Stability against breakup of charges (−1, −2, −1, +3, +1) of masses (10, 5, 2, 1, 1)

Five point charges move in continuous three-dimensional space, with H = Σ pᵢ²/2mᵢ + Σᵢ<ⱼ qᵢqⱼ/rᵢⱼ and ħ = 1. Particles 1 to 5 have charges −1, −2, −1, +3, +1 and masses 10, 5, 2, 1, 1. E is the bottom of the spectrum, at zero total momentum. Labels such as 14 name groups of particles. Is there a bound state, and by how much?

All bounds are rounded outwards (lower ones down, upper ones up). Percentages come from the printed numbers and, except the first trial function's, are rounded down.

By the HVZ theorem the continuum starts at the lowest breakup into two fragments. A trial energy proves binding only against lower bounds on those. A fragment with no attraction counts as 0, and a pair with attraction −g/r and ν = 1/mᵢ + 1/mⱼ has −g²/(2ν). Triples are bounded below by a verified local energy (Barta) or by their pairs, and quadruples by a splitting into triples. Upper bounds come from Gaussians or from their own breakups. Rounded outwards:
14: g = 3, ν = 1.1, energy [−4.09091, −4.09090]
15: g = 1, ν = 1.1, energy [−0.45455, −0.45454]
24: g = 6, ν = 1.2, energy −15
25: g = 2, ν = 1.2, energy [−1.66667, −1.66666]
34: g = 3, ν = 1.5, energy −3
35: g = 1, ν = 1.5, energy [−0.33334, −0.33333]
124: [−16.48960, −16.44996], at least 9.6% below its pair 24
125: [−1.66988, −1.66666], not shown to be below its pair 25
134: [−6.38404, −6.37453], at least 55% below its pair 14
135: [−0.45639, −0.45454], not shown to be below its pair 15
145: [−4.09744, −4.09090], not shown to be below its pair 14
234: [−15.73680, −15.70354], at least 4.6% below its pair 24
235: [−1.66964, −1.66666], not shown to be below its pair 25
245: [−15.02880, −15.00000], not shown to be below its pair 24
345: [−3.00672, −3.00000], not shown to be below its pair 34
1234: [−16.72397, −16.44998]
1235: [−1.66981, −1.66666]
1245: [−16.67882, −16.45004]
1345: [−6.43691, −6.37453]
2345: [−15.81649, −15.70360]

The breakups are:
fragments | their charges | energy
124 + 35 | 0, 0 | [−16.82294, −16.78329]
1245 + 3 | +1, −1 | [−16.67882, −16.45004]
1234 + 5 | −1, +1 | [−16.72397, −16.44998]
234 + 15 | 0, 0 | [−16.19135, −16.15808]
2345 + 1 | +1, −1 | [−15.81649, −15.70360]
135 + 24 | −1, +1 | [−15.45639, −15.45454]
245 + 13 | +2, −2 | [−15.02880, −15.00000]
134 + 25 | +1, −1 | [−8.05071, −8.04119]
1345 + 2 | +2, −2 | [−6.43691, −6.37453]
235 + 14 | −2, +2 | [−5.76055, −5.75756]
125 + 34 | −2, +2 | [−4.66988, −4.66666]
145 + 23 | +3, −3 | [−4.09744, −4.09090]
345 + 12 | +3, −3 | [−3.00672, −3.00000]
1235 + 4 | −3, +3 | [−1.66981, −1.66666]
123 + 45 | −4, +4 | 0
The lowest is 124 + 35.

A first trial function is exp(−Σ aᵢⱼrᵢⱼ²), with a₁₄ = 0.29, a₁₅ = 0.0034, a₂₄ = 7.0, a₂₅ = 0.0053, a₃₄ = 0.0076, a₃₅ = 0.12 and the rest zero. Its kinetic energy is (3/2)Σaν ≈ (3/2)(0.29 × 1.1 + 0.0034 × 1.1 + 7.0 × 1.2 + 0.0053 × 1.2 + 0.0076 × 1.5 + 0.12 × 1.5) ≈ 13.38. Each ⟨1/r⟩ is √(8/(πΩ)), where Ω is the pair's resistance in a network of conductances aᵢⱼ: Ω₁₂ = 3.558, Ω₁₃ = 65.84, Ω₁₄ = 3.417, Ω₁₅ = 65.23, Ω₂₃ = 63.85, Ω₂₄ = 0.1428, Ω₂₅ = 63.32, Ω₃₄ = 63.80, Ω₃₅ = 8.061, Ω₄₅ = 63.28. The potential energy is 2 × 0.8460 + 0.1967 − 3 × 0.8633 − 0.1976 + 2 × 0.1997 − 6 × 4.223 − 2 × 0.2005 − 3 × 0.1998 − 0.5621 + 3 × 0.2006 ≈ −26.80. The total, about −13.42, is 20% short of −16.82294.

Sums of such Gaussians, with every aᵢⱼ locally optimized as a random search adds terms, under a growing cap on their widths, give in ball arithmetic the upper bounds U. Margins are relative, and rounded down.
Gaussians | U | margin below −16.82294 | below −16.78329 (no proof) | seconds
1 | −14.084 | −16.3% | −16.1% | 0.07
4 | −16.476 | −2.07% | −1.84% | 0.4
12 | −16.729 | −0.559% | −0.324% | 1
35 | −16.77779 | −0.269% | −0.0328% | 2.0
100 | −16.78318 | −0.237% | −6.56×10⁻⁴% | 6.0
300 | −16.78341 | −0.235% | 7.14×10⁻⁴% | 27

The best U is 1.2×10⁻⁴ below the fragments' own upper bound, but two upper bounds prove nothing. Binding stays unproved until 124 + 35 can be shown to lie above −16.78341. A separate splitting of H into triples gives E ≥ −17.674, so the binding energy is at most 0.891.

In the last trial state (⟨1/r⟩ is rounded so as to raise the energy, and ⟨r⟩ is uncertified):
pairs | qᵢqⱼ | ⟨1/r⟩ | ⟨r⟩ | ⟨r⟩ of the pair alone
12 | +2 | 2.2180 | 0.578 | –
13 | +1 | 0.0089073 | 143 | –
14 | −3 | 2.4676 | 0.581 | 0.550
15 | −1 | 0.0089067 | 143 | 1.65
23 | +2 | 0.0089072 | 143 | –
24 | −6 | 4.9888 | 0.300 | 0.300
25 | −2 | 0.0089067 | 143 | 0.900
34 | −3 | 0.0089071 | 143 | 0.750
35 | −1 | 0.66666 | 2.25 | 2.25
45 | +3 | 0.0089068 | 143 | –